Weighted clusters for the spin-1/2 ring-exchange model on the bilayer honeycomb lattice, J = (1, 1), K = 0.05

Spins 1/2 sit on the infinite bilayer honeycomb lattice. Its 2D cell has four sites (A1 to A4), and A2(−1,0) is A2 shifted by (−1,0) cells. Each cell's eight bonds form two symmetry classes:
class 1, J₁ = 1: A1–A2, A1–A2(−1,0), A1–A2(0,−1), A3–A4, A3–A4(1,0), A3–A4(0,1) (in a layer, making separate nets)
class 2, J₂ = 1: A1–A4, A2–A3 (rungs, making dimers)
H = Σ J Sᵢ·Sⱼ + K Σ R counts each bond once, with K = 0.05 and ħ = 1. Each cell has a term R on the rings A1–A2(−1,0)–A3(−1,0)–A4, A1–A2(0,−1)–A3(0,−1)–A4 and A1–A2–A3–A4. It is the cyclic permutation of the four spins plus its inverse. Bound the ground-state energy per site, e.

Bounds are rounded outwards (lower ones down, upper ones up). Unless stated otherwise, gaps and percentages come from the printed numbers.

Let c₁, c₂ be the means of ⟨S·S⟩ over each class and r that of ⟨R⟩ over the rings. Then e = 1.5 c₁ + 0.5 c₂ + 0.0375 r. One bond has S·S = −3/4, 1/4 at total spin 0, 1, with levels −0.75, 0.25. R lies between −2 and 2. Term by term, e ≥ −2 × 0.75 − (3/4) × 0.1 = −1.5750.

Any state bounds e from above. These repeat a unit along the given cell vectors, perhaps with commuting or disjoint gates on top, so that interval arithmetic can evaluate them on the infinite lattice.
optimized unit | repeated by | e ≤
four unentangled spins | (1,0) (0,1) | −0.5 + 10⁻⁶
one 12-site cluster | (1,1) (1,−2) | −0.6152
one 16-site cluster joined by four 4-site gates | (2,−2) (1,1) | −0.6494

For Anderson's cluster bound, spread one cell's total couplings, 6 for c₁, 2 for c₂ and 0.15 for r, over the matching terms in a cluster, to make an operator W. Averaged over its symmetry copies, ⟨W⟩ = 4e in the ground state, so e ≥ λ/4 for its lowest eigenvalue λ. The weights can be tuned, and other terms added with weights that cancel over equivalent places, since neither changes that average. These are six of 34 clusters tried with tuned weights, each the best trade-off of bound and simplicity in its size range, except V, picked as a weaker contrast:
I, A1 with its four neighbours and one further site: A1, A2, A4, A2(−1,0), A2(0,−1), A3
II, a class-2 bond with its six neighbours: A1, A4, A2, A3, A2(−1,0), A2(0,−1), A3(−1,0), A3(0,−1)
III, A1 with its four neighbours and six further sites: A1, A2, A4, A2(−1,0), A2(0,−1), A3(−1,0), A3(0,−1), A1(1,−1), A1(−1,1), A1(−1,0), A1(0,−1)
IV, A1 with its four neighbours and seven further sites: A1, A2, A4, A2(−1,0), A2(0,−1), A3, A3(−1,0), A3(0,−1), A1(1,−1), A1(−1,1), A1(−1,0), A1(0,−1)
V, a class-1 hexagon with six of its twelve neighbours: A1, A2, A1(1,0), A2(1,−1), A1(1,−1), A2(0,−1), A3, A4, A3(0,−1), A4(1,0), A3(1,−1), A4(1,−1)
VI, a class-2 bond with its six neighbours and eight further sites: A1, A4, A2, A3, A2(−1,0), A2(0,−1), A3(−1,0), A3(0,−1), A1(1,−1), A1(−1,1), A4(1,−1), A4(−1,1), A1(−1,0), A1(0,−1), A4(−1,0), A4(0,−1)

The table has certified lower bounds on e, with the number of free weights in brackets. The gap is from a row's best bound to the best trial state's energy, relative to 0.6588, that state's depth below the infinite-temperature energy 0.009375.
cluster | sites | bonds by class | equal weights | tuned weights | added pair terms | added four-site terms | gap | seconds
I | 6 | 4+2 | −0.8010 | −0.7440 (3) | −0.7416 (6) | −0.7414 (11) | 14% | <0.1
II | 8 | 6+4 | −0.7953 | −0.7414 (1) | none free | none free | 14% | 0.2
III | 11 | 9+3 | −0.7524 | −0.7128 (5) | −0.6875 (20) | −0.6818 (199) | 4.9% | 38
IV | 12 | 10+4 | −0.7351 | −0.7037 (8) | −0.6818 (28) | not run | 4.9% | 1
V | 12 | 12+6 | −0.7644 | none free | none free | none free | 17% | 0.1
VI | 16 | 14+8 | −0.7587 | −0.6970 (10) | −0.6800 (27) | not run | 4.6% | 26
On VI, tuned weights close 56% of the gap from −0.7587 and added pair terms 16%. The 11 sites of III beat the 12 of V by 0.0826.

Number the sites of VI from 1 to 16. Each row's terms share its weight evenly.
for | terms | equal weight | mean in a ground state of that W | tuned weight
c₁ | 1–3, 2–4 | 6/7 | −0.503 | 0.9
c₁ | 1–5, 1–6, 2–7, 2–8 | 12/7 | −0.274 | 3.11
c₁ | 5–10, 6–9, 7–12, 8–11 | 12/7 | −0.435 | 0.99
c₁ | 5–13, 6–14, 7–15, 8–16 | 12/7 | −0.435 | 1
c₂ | 1–2 | 0.25 | −0.242 | 0.94
c₂ | 3–4 | 0.25 | −0.374 | 0.06
c₂ | 5–7, 6–8 | 0.5 | −0.213 | 1
c₂ | 9–11, 10–12 | 0.5 | −0.443 | 0
c₂ | 13–15, 14–16 | 0.5 | −0.443 | 0
r | 1–3–4–2 | 3/140 | 0.830 | 0.03
r | 1–5–7–2, 1–6–8–2 | 3/70 | 0.010 | 0.11
r | 9–6–8–11, 10–5–7–12 | 3/70 | 0.480 | 0.01
r | 13–5–7–15, 14–6–8–16 | 3/70 | 0.480 | 0
Equal weights let c₁ be −0.503 on 1–3 but −0.274 on the equivalent 1–5. Tuning gives these two terms the weights 0.45 and 0.78, and both means become −0.363 in a mixture of the tuned W's lowest states. For total Sᶻ = 0, 1, 2, 3, 4, W's lowest levels are −2.7881, −2.7670, −2.7213, −2.6375, −2.4881, and no other sector goes below the least of them. With these rounded weights, interval Cholesky factorization proves W ≥ −2.7881, so e ≥ −0.6971. The table's −0.6970 comes from a separate certificate, with the weights tuned to seven decimals.

That optimum still tells apart operators that the lattice makes equivalent. Added terms equalize the sets (a), (b) and (c) in turn, each the best of up to four tried, using eleven of the 17 further free weights.
set | added terms | mean just before its turn | weight
(a) | S·S on 1–9, 1–10, 2–11, 2–12 | 0.214 | 0.97
(a) | S·S on 1–13, 1–14, 2–15, 2–16 | 0.214 | −1.46
(a) | S·S on 3–5, 3–6, 4–7, 4–8 | 0.233 | 0.19
(a) | S·S on 5–6, 7–8 | 0.201 | 0.11
(a) | S·S on 9–14, 10–13, 11–16, 12–15 | 0.250 | 0.32
(a) | S·S on 13–14, 15–16 | 0.230 | −0.13
(b) | S·S on 1–11, 1–12, 2–9, 2–10 | −0.220 | 0.26
(b) | S·S on 1–15, 1–16, 2–13, 2–14 | −0.219 | −0.08
(b) | S·S on 3–7, 3–8, 4–5, 4–6 | −0.202 | 0.04
(b) | S·S on 5–8, 6–7 | −0.227 | 0.14
(b) | S·S on 9–16, 10–15, 11–14, 12–13 | −0.303 | −0.23
(b) | S·S on 13–16, 14–15 | −0.273 | −0.13
(c) | S·S on 3–13, 3–14, 4–15, 4–16 | −0.273 | −0.36
(c) | S·S on 5–9, 6–10, 7–11, 8–12 | −0.228 | 0.36
The 13 earlier weights are now 0.87, 2.87, 1.23, 1.03, 0.87, 0, 1.09, 0.01, 0.03, 0.02, 0.07, 0.02, 0.04. With this rounding, W ≥ −2.7315, so e ≥ −0.6829, a gain of 0.0142. With unrounded weights, the three steps bring 69%, 20% and 11% of the gain. The table's −0.6800 comes from a separate certificate, with all 27 free weights tuned to seven decimals.

The best lower bound is the table's entry for VI with added pair terms, whose certificate isn't printed. So −0.6800 ≤ e ≤ −0.6494, which is 0.1494 to 0.1800 below the unentangled state's −0.5. Diagonalizing 20 sites with periods (2,−3) (1,1) gives an uncertified −0.6815, which the lower bound rules out for the infinite lattice.
uncertified mean | optimum of cluster VI | best trial state | difference × coefficient in e
c₁ | −0.3484 | −0.3290 | 0.0291
c₂ | −0.3304 | −0.3280 | 0.0012
r | 0.2091 | 0.2137 | 0.0002
The last column adds up to 0.0305, which differs from cluster VI's gap of 0.0306 owing to rounding.

Retuning cluster IV, without added terms, at other values of K gives these bounds, beside its uncertified means:
K | e ≥ | c₁ | c₂ | r
−0.55 | −1.1262 | −0.21 | −0.57 | 1.27
−0.35 | −0.9473 | −0.26 | −0.53 | 1.12
−0.15 | −0.7935 | −0.31 | −0.46 | 0.89
0.25 | −0.7526 | −0.32 | −0.22 | −0.83
0.45 | −0.9244 | −0.24 | −0.20 | −1.36
0.85 | −1.3782 | −0.17 | −0.21 | −1.59
Used as a trial state at another K, the original ground state has energy e + (0.75 r)(K − 0.05), which can't be below that row's bound. Since e ≤ −0.6494, K = 0.25 gives r ≥ (−0.7526 + 0.6494)/0.15 ≥ −0.688 and K = −0.15 gives r ≤ (−0.7935 + 0.6494)/(−0.15) ≤ 0.961.